A renormalized lower bound for the spin-1 XXZ chain

Each site n ∈ ℤ has a spin Sₙ of length 1 (ħ = 1), and

H = Σₙ [SˣₙSˣₙ₊₁ + SʸₙSʸₙ₊₁ + 0.25 SᶻₙSᶻₙ₊₁].

Bound the ground-state energy per site, e, by consistent marginals that a matrix-product tensor compresses.

Bounds are rounded outwards (lower ones down, upper ones up). Gaps come from the printed numbers.

Turning every second spin by π about y makes the summand −SˣₙSˣₙ₊₁ + SʸₙSʸₙ₊₁ − 0.25 SᶻₙSᶻₙ₊₁, and all below is in that frame. Take the matrix-product state with A(+) = [[−5, −4], [−4, −1]], A(0) = [[8, 0], [0, −4]] and A(−) = [[−5, 4], [4, −1]]. On the entries 11, 12, 22 of a symmetric M, its transfer map M → ΣAMAᵀ is [[114, 0, 32], [0, 10, 0], [32, 0, 18]], with leading eigenvalue 66 + 16√13 ≈ 123.69. Contracting with the fixed point [[0.768, 0], [0, 0.232]] (shown rounded) on both sides gives ⟨SˣₙSˣₙ₊₁⟩ = 0.767104, ⟨SʸₙSʸₙ₊₁⟩ = −0.325125 and ⟨SᶻₙSᶻₙ₊₁⟩ = 0.215508, so e ≤ −1.1461. Bond dimension χ = 48 gives e ≤ −1.1651. The best product state found has −1.0000, which puts the correlation energy at about 0.1651. Gaps to −1.1651, in brackets below, are fractions of that.

Minimizing the energy over density matrices of a window whose left and right marginals agree gives e ≥ −1.545 on 2 sites (230%), −1.274 on 3 (66%), −1.232 on 4 (41%) and −1.205 on 5 (24%), the last in 2 s.

Beyond four sites, keep only ω = (1⊗W⊗1)ρ(1⊗W⊗1)ᵀ, of side 9χ², where W sends the inner spins to the product of their matrices: ++ → [[41, 24], [24, 17]], +0 → [[−40, 16], [−32, 4]], +− → [[9, −16], [16, −15]], 0+ → [[−40, −32], [16, 4]], 00 → [[64, 0], [0, 16]], 0− → [[−40, 32], [−16, 4]], −+ → [[9, 16], [−16, −15]], −0 → [[−40, −16], [32, 4]], −− → [[41, −24], [−24, 17]], and so on. If R and L multiply in one more spin's matrix on the right and on the left, the next length's ω′ ⪰ 0 has tr_right ω′ = (1⊗R)ω(1⊗R)ᵀ and tr_left ω′ = (L⊗1)ω(L⊗1)ᵀ. The state is also averaged over the rotation by π about z and the rotation by π about x, which the four-site ρ must respect. The true state meets all these conditions whatever the tensor, so each entry below is a lower bound on e. A column ends when it stalls, closes the gap or grows costly.

sites | side of ρ | the tensor above | a χ = 3 tensor with energy −1.1591
6 | 729 | −1.195 (18%), 0.3 s | −1.193 (17%), 2 s
8 | 6561 | −1.186 (13%), 0.3 s | −1.181 (9.6%), 3 s
12 | 3¹² | −1.183 (11%), 0.7 s | −1.1736 (5.1%), 7 s
16 | 3¹⁶ | −1.182 (10%), 0.9 s | −1.1717 (4.0%), 14 s
24 | 3²⁴ | −1.182 (10%), 1 s | −1.1708 (3.5%), 25 s

Compression leaves a gap of 0.0057 at best in this table, 7.0 times smaller than the 0.0399 of five full sites. A random χ = 2 tensor gives −1.204 (24%) on 12 sites. Altogether −1.1708 ≤ e ≤ −1.1651. The lower bound comes from the table's entry for 24 sites and χ = 3, and the upper from the state with χ = 48, by separate certificates that are not printed.

uncertified mean, in the turned frame | optimum on 24 sites, χ = 3 | a trial state of large χ
SˣₙSˣₙ₊₁ | 0.5726 | 0.5799
SʸₙSʸₙ₊₁ | −0.5427 | −0.5315
SᶻₙSᶻₙ₊₁ | 0.2217 | 0.2147